Stretching zero-point energy of 3-chloro-2-methylpropene

Consider the 7 bonds to hydrogen of 3-chloro-2-methylpropene (SMILES C=C(C)CCl), with the dihedral Cl–C–C–C(also bonded to H and H) near 120°, leaving out all other motion: 1 is C–H (1.097 Å, a = 1.95 Å⁻¹); 2 is C–H (1.100 Å, a = 1.97 Å⁻¹); 3 is C–H (1.094 Å, a = 1.92 Å⁻¹); 4 is C–H (1.094 Å, a = 1.92 Å⁻¹); 5 is C–H (1.099 Å, a = 1.93 Å⁻¹); 6 is C–H (1.104 Å, a = 1.95 Å⁻¹); 7 is C–H (1.102 Å, a = 1.93 Å⁻¹). With Δrᵢ a bond's extension and aᵢ its Morse parameter, let xᵢ = aᵢΔrᵢ ∈ ℝ, pᵢ = −i∂/∂xᵢ and yᵢ = 1 − exp(−xᵢ). Wilson's kinetic matrix and B3LYP/def2-SVP force constants, rounded and without couplings under 0.4%, give symmetric matrices g and f. In cm⁻¹, H = p·gp + y·fy, with

p·gp = 68.9(p₁² + p₆²) + 70.4p₂² + 66.8(p₃² + p₄²) + 67.5(p₅² + p₇²) − 3.5p₁p₂ − 4.7p₃p₄ − 3.3(p₅p₆ + p₅p₇) − 3p₆p₇,
y·fy = 35800y₁² + 34300y₂² + 38100y₃² + 38200y₄² + 36200y₅² + 34200y₆² + 35600y₇² + 320y₁y₂ + 290y₅y₆ + 450y₆y₇.

Bound its lowest eigenvalue E. All claims are about this model, not about experiment.

Bounds, including any figure marked "at least", are rounded outwards (lower ones down, upper ones up); within lower bounds, ε and d·η/2 are rounded up, and the bonds' energies down. The percentages below come from the printed numbers.

Uncoupled, each bond would be a Morse oscillator with energy √(gᵢᵢfᵢᵢ) − gᵢᵢ/4, in all 1553.323 + 1536.337 + 1578.631 + 1580.723 + 1546.295 + 1517.825 + 1533.286 = 10846.420. Since |2gᵢⱼpᵢpⱼ| ≤ ε(gᵢᵢpᵢ² + gⱼⱼpⱼ²) for ε = |gᵢⱼ|/√(gᵢᵢgⱼⱼ), and likewise for f, paying for the cross terms leaves the shares (0.974, 0.974, 0.964, 0.964, 0.95, 0.953, 0.953) of the gᵢᵢ and (0.995, 0.995, 1, 1, 0.995, 0.988, 0.993) of the fᵢᵢ. So E ≥ 1529.33 + 1512.62 + 1550.25 + 1552.3 + 1503.74 + 1473.1 + 1491.9 = 10613.24, and with one quantum in bond 6 the next level is at least 13460.97.

Completing a square with any vector field F(x) gives p·gp ≥ div F − F·g⁻¹F. Take F = N(y − η) for a matrix N with diagonal d, so that div F = Σdᵢ(1 − yᵢ), and put η = f⁻¹d/2. What remains is a quadratic form, and

E ≥ tr N − d·η/2 whenever f − Nᵀg⁻¹N ⪰ 0.

For N = diag(1554.3, 1537.7, 1567, 1569, 1528, 1506.9, 1518.5) that matrix has the pivots 715, 0.701, 1300, 4.42, 1570, 902, 5.31, and E ≥ 10781.4 − 114.75. The choice N = √(gf) makes the matrix vanish. Its trace is half the sum of the harmonic frequencies 3032.3, 3088.0, 3107.6, 3136.1, 3155.2, 3160.3, 3248.5, which before their rounding is at least 10963.917. It has d = (1570.38, 1553.76, 1595.08, 1597.18, 1562.90, 1534.73, 1549.89) and η = (0.0218, 0.0225, 0.0209, 0.0209, 0.0215, 0.0222, 0.0216), whose unrounded values give d·η/2 ≤ 118.648.

From above, take the product of exp(−bᵢ(1 − mᵢ)xᵢ + bᵢyᵢ), with b = (22.79, 22.07, 23.88, 23.91, 23.16, 22.28, 22.97) and means ⟨y⟩ = m = (0.0218, 0.0226, 0.0209, 0.0209, 0.0215, 0.0222, 0.0216). Its energy is 5363.98 (kinetic) + 5364.39 (variances) + 118.57 (m·fm). Ritz's method multiplies it by polynomials in y. Each distance below is to the best opposite bound, 10845.282334 or 10845.282336, relative to the anharmonic correction 118.648.

method | bound | distance | time
N diagonal | ≥ 10666.65 | 151% | 30 ms
N on bonds that meet (17 entries) | ≥ 10845.269 | 0.011% | 30 ms
N full (49 entries) | ≥ 10845.269 | 0.011% | 10 ms
degree 0 (1 function) | ≤ 10847.0 | 1.4% | 40 ms
degree 2 (36 functions) | ≤ 10845.308 | 0.022% | 40 ms
degree 4 (330 functions) | ≤ 10845.282371 | 3.1×10⁻⁵% | 60 ms
degree 6 (1716 functions) | ≤ 10845.282336 | 1.7×10⁻⁶% | 100 ms

Temple's inequality, with the variance 0.002247 at degree 6 and the next level's bound 13460.97, gives E ≥ 10845.282334. That beats the full N. So 10845.282334 ≤ E ≤ 10845.282336 for 3-chloro-2-methylpropene, and the uncoupled value is too high by at least 1.1.

Forcing some entries of N to zero, and maximizing its trace again, shows what the 5 kinds of pair with the largest |NᵢⱼNⱼᵢ| are worth; the loss is the fall in the lower bound. Couplings are relative to the geometric mean of the diagonal, and the correlation of the y's is the Ritz state's.

pairs | bonds | in g | in f | correlation | loss
(3,4) | C–H, C–H | −0.035 | 0 | −0.017 | 55
(5,7) | C–H, C–H | −0.024 | 0 | −0.012 | 37
(1,2) | C–H, C–H | −0.025 | 0.005 | −0.015 | 31
(5,6) | C–H, C–H | −0.024 | 0.004 | −0.014 | 31
(6,7) | C–H, C–H | −0.022 | 0.006 | −0.014 | 24

For other masses, recalculate the full N, and the Ritz value at degree 6 with b and m adapted to the new g. A deuteron on bond 1 makes g₁₁ = 37.12 and 10435.250 ≤ E ≤ 10435.264. A deuteron on bond 2 makes g₂₂ = 37.97 and 10440.462 ≤ E ≤ 10440.476. A deuteron on bond 3 makes g₃₃ = 35.99 and 10428.353 ≤ E ≤ 10428.367. A deuteron on bond 4 makes g₄₄ = 35.99 and 10427.796 ≤ E ≤ 10427.811. A deuteron on bond 5 makes g₅₅ = 36.37 and 10436.998 ≤ E ≤ 10437.012. A deuteron on bond 6 makes g₆₆ = 37.12 and 10444.528 ≤ E ≤ 10444.542. A deuteron on bond 7 makes g₇₇ = 36.37 and 10440.457 ≤ E ≤ 10440.471. In this model deuterium therefore prefers bond 4 (C–H), by at least 0.54 cm⁻¹.

Gaps and ratios use the printed bounds unless stated. Intermediate decimals and uncertified values are each rounded from full precision. The final lower bound is from Temple's inequality.